Quantum Max Cut on a polyhedron of 5 triangles and 3 pentagons

On 9 qubits, hᵢⱼ = (1 − SWAPᵢⱼ)/2 projects on a singlet. Bound the top eigenvalue λ of Σ hᵢⱼ over the 15 edges 1–2, 1–3, 1–6, 2–3, 2–8, 3–4, 4–5, 4–9, 5–6, 5–7, 5–9, 6–7, 7–8, 7–9, 8–9.

Bounds are rounded outwards (lower ones down, upper ones up). Percentages come from the printed bounds, and the share of λ that the matching achieves is rounded down.

Any state's score bounds λ from below. A maximum cut, {1,3,5,8,9} | {2,4,6,7}, misses 1–3, 5–9, 6–7, 8–9, and scores 11/2 as a product state. Singlets on the matching 1–6, 2–8, 4–9, 5–7 leave 1/4 on the other edges, and score 4 + 11/4 = 6.75.

From above, a star of d edges has Σh ≤ (d+1)/2, so the positive parts of 2⟨h⟩ − 1 form a fractional matching. Its dual, yᵢ + yⱼ ≥ 1 with y = 1/2 on every vertex, gives λ ≤ (15 + 4.5)/2 = 9.75.

Squares of Hermitian operators are nonnegative, and expand by h² = h and {hᵢⱼ, hᵢₖ} = (hᵢⱼ + hᵢₖ − hⱼₖ)/2. Images are under the 6 symmetries generated by (1 2)(5 9)(6 8) and (1 3)(4 6)(7 9).
  (9 − 6h₁₆ − 4(h₅₆ + h₆₇))² = 81 − 48h₁₆ − 36(h₅₆ + h₆₇) − 12(h₁₅ + h₁₇) − 8h₅₇, weight 3, 3 images
  (3 − 2(h₁₂ + h₁₃ + h₂₃))² = 9 − 6(h₁₂ + h₁₃ + h₂₃), weight 24
  (3 − 2(h₄₅ + h₄₉ + h₅₉))² = 9 − 6(h₄₅ + h₄₉ + h₅₉), weight 6, 3 images
  (3 − 2(h₅₇ + h₅₉ + h₇₉))² = 9 − 6(h₅₇ + h₅₉ + h₇₉), weight 14
The weighted sum is ≥ 0, with constant 3×3×81 + 24×9 + 3×6×9 + 14×9 = 1233. Dropping non-edges, each coefficient of −h should reach 144:
  1–2, 1–3, 2–3: 24×6 = 144
  1–6, 2–8, 3–4: 3×48 = 144
  4–5, 4–9, 5–6, 6–7, 7–8, 8–9: 3×36 + 6×6 = 144
  5–7, 5–9, 7–9: 3×8 + 6×6 + 14×6 = 144
So λ ≤ 1233/144 = 8.5625.

Diagonalization certifies 7.7068 ≤ λ ≤ 7.7069. Measured from the lower end, the stars are 27% off and these squares 11%. At level k of a hierarchy, a semidefinite program finds the best sum of squares of degree-k polynomials in Paulis or swaps:
  Pauli level 1 (9 moments): λ ≤ 10.5001, 36% off
  swap level 1 (81 moments): λ ≤ 8.1549, 5.8% off
  Pauli level 2 (81 moments): λ ≤ 7.9625, 3.3% off
  swap level 1 plus products of two edges (274 moments, 0.3 s): λ ≤ 7.7102, 0.044% off

Uncertified ⟨h⟩ at swap level 1 (in brackets, one of several top eigenstates, symmetrized), for one edge of each symmetry class: 0.48 (0.43) on 1–2, 0.77 (0.76) on 1–6, 0.49 (0.45) on 4–5, 0.48 (0.47) on 5–7. The relaxation puts 12.307 on the 36 pairs within {1…9}, where a total spin ≥ 1/2 allows (9 − 1)(9 + 3)/8 = 12. That constraint alone gives 8.0162, closing 31% of the gap.

Total spin 9/2 scores 0. For each lower total spin S, the top eigenvalue, and its bound from swap level 1 with ⟨hS²⟩ = S(S+1)⟨h⟩ imposed:
  S = 7/2, irrep [8,1], dimension 9 − 1 = 8: x/2 ≈ 2.766, where x³ − 12x² + 45x − 51 = 0; bound 2.894
  S = 5/2, irrep [7,2], dimension 36 − 9 = 27: 5.037; bound 5.328
  S = 3/2, irrep [6,3], dimension 84 − 36 = 48: 6.804; bound 7.021
  S = 1/2, irrep [5,4], dimension 126 − 84 = 42: 7.707; bound 8.016
Only S = 1/2 has a bound reaching λ.

By the printed squares alone, the matching achieves 6.75/8.5625 ≥ 78.8% of λ.